The low levels of BeH₆⁹⁺ as an uneven chain

Nuclei 1–7, of charges 1, 1, 1, 4, 1, 1, 1, are fixed on the z axis at 0, 0.6, 1.5, 2.1, 2.7, 3.6 and 4.2. An electron in ℝ³, at distances r₁, …, r₇ from them, has H = −½Δ − 1/r₁ − 1/r₂ − 1/r₃ − 4/r₄ − 1/r₅ − 1/r₆ − 1/r₇ in atomic units. Which levels lie below −4.5, and in what order?

Bounds are rounded outwards (lower ones down, upper ones up). Gaps come from the printed bounds, as does the estimate's percentage error, which is rounded down.

The point group D∞h makes the sites within {1,7}, {2,6} and {3,5} equivalent. Sectors with axial angular momentum 0, 1, 2 are σ, π, δ, and g or u is the parity; πu and πg are 2-fold. The second level of σg is called 2σg. One s orbital on each of the 7 sites spans 4×σg and 3×σu, and the 21 p orbitals span 3×σg, 4×σu, 4×πu and 3×πg.

Charge 4 alone has shells at −8, −2 and −8/9, and the others add −5.62 at its site. First-order perturbation theory within each shell is uncertified, and its states needn't resemble the true ones. Matched to each sector's levels by rank, it puts 1σg near −13.53, 1σu near −6.789, 1πu near −5.717, 2σg near −5.656, 3σg near −3.848 and 2σu near −3.380.

By Birman–Schwinger, the levels below −(3)²/2 are as many as the eigenvalues above 3 of Σ ZᵢPᵢₙ/n, where Zᵢ is site i's charge and Pᵢₙ projects on its shell n of Sturmians (hydrogen orbitals with exponent 3) in the inner product of −½Δ + 4.5. Past shell N, replacing 1/n by 0 can only lower that count, and by 1/(N+1) only raise it. The larger count is finite once 10/(N+1) < 3, from N = 3 on. Interval arithmetic gives these numbers of levels in each sector, and of states in all:
N | σg | σu | πu | others | states | time
2 | ≥1 | ≥1 | ≥0 | ≥0 | ≥2 | 30 ms
3 | 2–5 | 1–3 | 0–2 | 0–1 | 3–14 | 70 ms
4 | 2–4 | 1–2 | 1 | 0–1 | 5–10 | 0.1 s
6 | 2–3 | 1–2 | 1 | 0 | 5–7 | 0.1 s
8 | 3 | 2 | 1 | 0 | 7 | 0.2 s
Once angular momentum 3 has no level, the centrifugal term empties all higher ones. So exactly 7 states, not counting spin, lie below −4.5.

Moving the exponent from 3 until a count changes encloses each level E.
level | N=4 (0.2 s) | N=8 (0.3 s) | N=20 (6.1 s) | functions | last gap/(−E)
1σg | [−15.1, −11.5] | [−13.85, −13.11] | [−13.602, −13.536] | 740 | 0.5%
2σg | [−7.25, −5.38] | [−6.59, −6.22] | [−6.466, −6.437] | 740 | 0.5%
3σg | [−5.74, −3.79] | [−5.00, −4.64] | [−4.874, −4.845] | 740 | 0.6%
1σu | [−7.95, −6.28] | [−7.46, −7.28] | [−7.4243, −7.4203] | 730 | 0.05%
2σu | [−5.86, −3.68] | [−5.14, −4.79] | [−5.0636, −5.0555] | 730 | 0.2%
1πu | [−6.45, −5.00] | [−6.07, −5.94] | [−6.0428, −6.0398] | 670 | 0.05%
Of 11 pairs of levels in different sectors, these columns order 4, 10 and 11. N = 20 proves 1σg < 1σu < 2σg < 1πu < 2σu < 3σg.

The first excitation, to 1σu, costs between 6.11 and 6.19. The first-order estimate wrongly puts 1πu below 2σg and 3σg below 2σu. The estimate −3.380 for 2σu is at least 33% too high.

With all lengths times 0.5, N = 20 gives 1σg in [−18.227, −18.207], 1σu in [−10.3482, −10.3458], 2σg in [−8.446, −8.431], 1πu in [−7.99124, −7.99045], 2σu in [−5.3001, −5.2959] and 3σg in [−5.8246, −5.8190]. So on the way 2σu crosses 3σg.